Driven two-mode Jaynes–Cummings model: lowest level of a sector

A doublet (σz = ±1, σ₊ = σ₋† = |↑⟩⟨↓|) couples to untruncated oscillators a and b. In units of a's quantum,
H = a†a + 1.5b†b + 0.25σz + 0.25(abσ₊ + a†b†σ₋) + (σ₊ + σ₋).
Enclose the lowest energy E among the states that H connects to |0,0,↓⟩ (no quanta in a, none in b).

Bounds are rounded outwards (lower ones down, upper ones up). Gaps, misses and percentage errors come from the printed numbers.

abσ₊ annihilates |0,0,↓⟩, and σ₊ and a†b†σ₋ alternately generate |0,0,↓⟩, |0,0,↑⟩, |1,1,↓⟩, |1,1,↑⟩, |2,2,↓⟩, …. In this chain d(n) = ⟨n|H|n⟩ and β(n) = ⟨n−1|H|n⟩², counting sites from 0.
|j,j,↓⟩: d(2j) = j + 1.5j − 0.25 = 2.5j − 0.25, β(2j) = 0.0625j².
|j,j,↑⟩: d(2j+1) = j + 1.5j + 0.25 = 2.5j + 0.25, β(2j+1) = 1.
Thus d = −0.25, 0.25, 2.25, 2.75, 4.75, 5.25, 7.25, 7.75, … and β = 0, 1, 0.0625, 1, 0.25, 1, 0.5625, 1, ….

For any weight q > 0, a link can lower the energy by at most qψ(n)² + (β/q)ψ(n−1)², by a completed square. So H ≥ diag R, with R(n) = d(n) − q(n) − β(n+1)/q(n+1) and q(0) = 0. The weights q(2j) = 1.25j and q(2j+1) = 1.25 give
R(2j) = 2.5j − 0.25 − 1.25j − 0.8 = 1.25j − 1.05,
R(2j+1) = 2.5j + 0.25 − 1.25 − 0.05(j+1) = 2.45j − 1.05.
So R = −1.05, −1.05, 0.2, 1.4, 1.45, … and E ≥ R(0) = −1.05.

Now keep sites 0 to 3 exact. For the tail, q(2j) = 2j and q(2j+1) = 3.2 give
R(2j) = 2.5j − 0.25 − 2j − 0.3125 = 0.5j − 0.5625,
R(2j+1) = 2.5j + 0.25 − 3.2 − 0.03125(j+1) = 2.46875j − 2.98125.
Beyond site 3, R(n) ≥ R(4) = 0.4375 ≥ x = −1.04, so there the pivots of H − x, eliminated inwards by p(n) = d(n) − x − β(n+1)/p(n+1), are at least q(n). From q(4) = 4, rounding down:
p(3): 3.79 − 0.25/4 → 3.727
p(2): 3.29 − 1/3.727 → 3.021
p(1): 1.29 − 0.0625/3.021 → 1.269
p(0): 0.79 − 1/1.269 → 0.001
All are positive, so E ≥ −1.04. The state ψ = (20, −16, 1) has Σψ² = 657 and Σdψ² = −100 + 64 + 2.25 = −33.75, and the links subtract 2(320√1 + 16√0.0625) ≥ 648, so ⟨H⟩ ≤ (−33.75 − 648)/657 ≤ −1.037.

The coupling lowers the level by S = d(0) − E ≈ 0.789. Each row is a separate certificate, whose pivots keep more digits than the worked ones.
last site kept | lower (pivots) | upper (chain cut there) | gap/S | time
1 | −1.043 | −1.030 | 0.016 | 3 ms
2 | −1.03878 | −1.03801 | 9.8e-4 | 3 ms
3 | −1.038663 | −1.038651 | 1.5e-5 | 3 ms
4 | −1.03865949 | −1.03865902 | 6.0e-7 | 2 ms
5 | −1.0386592541 | −1.0386592505 | 4.6e-9 | 3 ms

The bound −1.05 misses by 1.4% of S, of which 33% is ⟨R⟩ − R(0) and 67% the dropped squares. Uncertified, ⟨a†a⟩ ≈ 0.00281, ⟨b†b⟩ ≈ 0.00281 and ⟨σz⟩ ≈ −0.235.

Second-order perturbation theory about site 0 gives −0.25 − 1/0.5 ≈ −2.250, which is too low by 154% of S. Fourth order adds (1/0.5²)(1/0.5 − 0.0625/2.5) ≈ 7.900, and the sum, 5.650, is too high by 848% of S.

With the couplings scaled by λ, new round weights, and the miss and S taken from each row's upper bound:
λ | bound from the least R | E | its miss/S
0.25 | −0.3750 | [−0.3538, −0.3537] | 21%
0.5 | −0.56250 | [−0.56061, −0.56060] | 0.61%
1.5 | −1.750 | [−1.539, −1.538] | 16%
2 | −2.250 | [−2.048, −2.047] | 11%
3 | −3.250 | [−3.082, −3.081] | 6.0%